Temple and Lehmann bounds for a Song–Lin-type potential for charmonium in the s wave

In the continuum in three dimensions, H = −0.625∇² + V(r), in GeV and GeV⁻¹, for two quarks of mass 1.6, with V(r) = −0.9/√r + 0.5√r. Bound the lowest level E with ℓ = 0, using N-term polynomials in r times r e^(−0.8r) or in r² times r e^(−0.175r²) as reduced radial functions. Errors are relative to the kinetic energy.

Bounds are rounded outwards (lower ones down, upper ones up), and Temple's parameter ρ is rounded down. Errors and the gap come from the printed numbers.

Temple's bound, E ≥ ⟨H⟩ − σ²/(ρ − ⟨H⟩) with σ² = ⟨H²⟩ − ⟨H⟩², follows from (H − E)(H − ρ) ≥ 0. It needs a ρ above ⟨H⟩ and no higher than the rest of this sector's spectrum. Interval arithmetic shows V ≥ 0.9567 − 1.84375/r. That Coulomb potential, a constant plus 0.625[−b/r] with b = 2.95, adds 0.625[−b²/(2n + 2)²] to that constant for n nodes. It therefore has its second level at 0.9567 + 0.625[−(2.95/4)²] ≈ 0.6168, so take ρ = 0.61. For reference, node counting gives 0.27671524 < E < 0.27671525, with a kinetic energy near 0.349. The tables give the N-term Ritz upper bound, that state's variance and Temple bound, and Lehmann's lower bound. Brackets give errors from the middle of the node count's interval.

For u = r e^(−0.8r), Hu/u = 1/r − 0.9/√r − 0.4 + 0.5√r. ⟨1/r⟩ = 4/5 = 0.8, ⟨1/√r⟩ = 3√10 √π/20 ≈ 0.840749 and ⟨√r⟩ = 15√10 √π/64 ≈ 1.31367, so ⟨H⟩ ≈ 0.300161. The square is 1/r² − 1.8/r^(3/2) + 0.01/r + 1.72/√r − 0.74 − 0.4√r + 0.25r, so ⟨H²⟩ ≈ 1.28000 − 1.61424 + 0.00800 + 1.44609 − 0.74000 − 0.52547 + 0.46875 ≈ 0.3231 and σ² ≈ 0.2330. Temple subtracts 0.2330/0.3098 ≈ 0.7521.
With u normalized and ru added, the matrices of 1, H and H² are S ≈ [[1, 1.875], [1.875, 4.6875]], H ≈ [[0.300161, 0.504524], [0.504524, 2.07979]] and G ≈ [[0.323132, −0.22533], [−0.22533, 1.81597]]. From the unrounded entries, Ritz's equation is λ² − 1.36092λ + 0.315500 ≈ 0. Lehmann's bound, the best Temple bound in the span, is the root below ρ of det(G − ρH − λ(H − ρS)), here λ² − 5.74795λ + 1.24230 ≈ 0.
N | Ritz | its σ² | its Temple bound | Lehmann
1 | 0.3002 (6.7%) | 0.233 | −0.452 (209%) | −0.452 (209%)
2 | 0.297 (5.8%) | 0.142 | −0.157 (124%) | 0.224 (15%)
3 | 0.2792 (0.71%) | 0.0145 | 0.235 (12%) | 0.2689 (2.2%)
4 | 0.276768 (0.015%) | 0.000233 | 0.27606 (0.19%) | 0.27609 (0.18%)
6 | 0.2767248 (0.0027%) | 0.000222 | 0.27605 (0.19%) | 0.27617 (0.16%)
8 | 0.2767170 (0.00050%) | 0.000442 | 0.2753 (0.41%) | 0.27625 (0.13%)
At N = 8 (0.2 s), the Ritz state's innermost 1% of probability carries 98% of σ², and its outermost 1% carries under 1%. The node count's ρ = 0.842 would take Lehmann's bound to 0.27658 (0.039%).

For u = r e^(−0.175r²), Hu/u = −0.9/√r + 0.65625 + 0.5√r − 0.0765625r². ⟨1/√r⟩ ≈ 0.786671, ⟨√r⟩ ≈ 1.34829 and ⟨r²⟩ = 30/7 ≈ 4.28571, so ⟨H⟩ ≈ 0.294266. The square is 0.81/r − 1.18125/√r − 0.4693359375 + 0.65625√r + 0.25r + 0.1378125r^(3/2) − 0.10048828125r² − 0.0765625r^(5/2) + 0.00586181640625r⁴, so ⟨H²⟩ ≈ 0.540722 − 0.929255 − 0.469336 + 0.884815 + 0.476827 + 0.387190 − 0.430664 − 0.516142 + 0.179443 ≈ 0.12360 and σ² ≈ 0.03701. Temple subtracts 0.03701/0.3157 ≈ 0.1172.
Adding r²u gives S ≈ [[1, 4.28571], [4.28571, 30.6122]], H ≈ [[0.294266, 1.31089], [1.31089, 17.5951]] and G ≈ [[0.1236, 0.55898], [0.55898, 14.7977]]. From the unrounded entries, Ritz's equation is λ² − 1.25498λ + 0.282503 ≈ 0. Lehmann's is λ² − 1.36222λ + 0.209911 ≈ 0.
N | Ritz | its σ² | its Temple bound | Lehmann
1 | 0.295 (5.2%) | 0.0370 | 0.177 (29%) | 0.177 (29%)
2 | 0.294 (5.0%) | 0.0372 | 0.176 (29%) | 0.177 (29%)
3 | 0.2815 (1.4%) | 0.0216 | 0.215 (18%) | 0.223 (15%)
4 | 0.2804 (1.1%) | 0.0192 | 0.222 (16%) | 0.227 (14%)
6 | 0.2783 (0.45%) | 0.0129 | 0.239 (11%) | 0.242 (9.9%)
8 | 0.27754 (0.24%) | 0.00963 | 0.248 (8.2%) | 0.250 (7.7%)
At N = 8 (0.2 s), the Ritz state's innermost 1% of probability carries 64% of σ², and its outermost 1% carries 3%.

With ρ = 0.61, the tables give at best 0.27625 ≤ E ≤ 0.2767170, a gap of 0.13%.